Lower bounds from smaller clusters, for charges (−1, −2, −2, +5) of masses (10, 10, 10, 1) in a plane

Four point charges move in a continuous plane, with H = Σ pᵢ²/2mᵢ + Σᵢ<ⱼ qᵢqⱼ/rᵢⱼ and ħ = 1. Particles 1 to 4 have charges −1, −2, −2, +5 and masses 10, 10, 10, 1. E is the bottom of the spectrum, at zero total momentum, with identical particles symmetric in space. Labels such as 14 name groups of particles. Bound E by splitting H.

Bounds are rounded outwards (lower ones down, upper ones up). Gaps, and percentages of them, come from the printed numbers.

If H is split into pieces, E is at least the sum of their ground energies. An attraction −g/r with kinetic energy νk²/2, where the momentum k is conjugate to the separation, has the ground energy −2g²/ν. An isolated pair has ν = 1/mᵢ + 1/mⱼ:
attracting pairs | g | ν | energy alone
14 | 5 | 1.1 | −45.45
24, 34 | 10 | 1.1 | −181.8

Drop the repulsions (12, 13, 23) and divide each particle's kinetic energy equally among its attractions. Rounded down, the pairs get ν₁₄ = ν₂₄ = ν₃₄ = 13/30, so E ≥ −2[25/(13/30) + 2 × 100/(13/30)] ≥ −1038.5. Better, particle 4 gives 0.16 to 14, 0.42 to 24 and 0.42 to 34. Then ν₁₄ = 0.26; ν₂₄ = ν₃₄ = 0.52, and E ≥ −2[25/0.26 + 2 × 100/0.52] ≥ −961.6.

At zero total momentum p₁ can be eliminated, and any combination Σcₙpₙ with cⱼ − cᵢ = 1 (and c₁ = 0) is conjugate to the separation of i and j. A semidefinite program picks
k₁₄ = 0.53p₂ + 0.53p₃ + p₄, ν₁₄ = 0.433
k₂₄ = −0.32p₂ + 0.05p₃ + 0.68p₄, ν₂₄ = 0.718
k₃₄ = 0.05p₂ − 0.32p₃ + 0.68p₄, ν₃₄ = 0.718
To three decimals, Σνk² is 0.197p₂² + 0.197p₃² + 1.097p₄² + 0.197p₂·p₃ + 0.195p₂·p₄ + 0.195p₃·p₄, and twice the kinetic energy is 0.2p₂² + 0.2p₃² + 1.1p₄² + 0.2p₂·p₃ + 0.2p₂·p₄ + 0.2p₃·p₄. Unrounded, the latter minus the former is positive semidefinite. So E ≥ −2[25/0.433 + 2 × 100/0.718] ≥ −672.6.

A triple can also keep part of a repulsion. Each takes a positive part of the kinetic form, which fixes its three ν (rounded here, with their shares of the isolated values; the rest of each is spent in triples that lack that pair). Its energy is at least inf (hφ)/φ for its Hamiltonian h and any φ > 0 (Barta). Here log φ is a polynomial of 255 terms in compactified distances, and Bernstein expansions verify the infimum. With optimized shares:
124 (and likewise 134): potential −2.5/r₁₄ − 2.3/r₂₄ + 2/r₁₂, with ν₁₄ = 0.3069 (28%), ν₂₄ = 0.2196 (20%), ν₁₂ = 0.0483 (24%). Its pair 24 alone would have −48.18, and the triple is above −61.64.
234: potential −7.7/r₂₄ − 7.7/r₃₄ + 4/r₂₃, with ν₂₄ = 0.8065 (73%), ν₃₄ = 0.8065 (73%), ν₂₃ = 0.1164 (58%). Its pair 24 alone would have −147.0, and the triple is above −250.68.
So E ≥ −2 × 61.64 − 250.68 ≥ −374.0.

From above, 200 correlated Gaussians give E ≤ −346.5, in ball arithmetic. Relative to that energy:
pieces | E ≥ | gap | seconds
pairs, equal shares | −1038.5 | 200% | –
pairs, tuned shares | −961.6 | 178% | –
pairs, mixed momenta | −672.6 | 94% | 0.02
triples | −374.0 | 7.9% | 97
Thus −374.0 ≤ E ≤ −346.5, from the row for triples. Triples close 92% of the gap that pairs leave.

The rest is uncertified. The triples' own trial energies add up to −369.5, so up to about 16% of their gap comes from bounding them, and the rest from the splitting. With the repulsions dropped, the best triples would give about −632. In the Gaussian state the repulsion is 65.6 (12, 13) and 105 (23), or 52% of the pairs' gap of 326.1. Each triple's mean in that state exceeds its bound. The last column is the loss, relative to |E|, of the best splitting without that triple and its copies.
triple | mean | excess, over all copies | loss without it
124 (×2) | −51.16 | 20.96 | 30%
234 | −244.27 | 6.41 | 45%

The relaxations' optimal ⟨1/r⟩, beside the Gaussian state's:
pairs | coupling | pairs' optimum | triples' optimum | Gaussians
12, 13 | +2 | dropped | 16 | 16.4
14 | −5 | 46.2 | 26 | 19.1
23 | +4 | dropped | 24 | 26.3
24, 34 | −10 | 55.7 | 38 | 38.4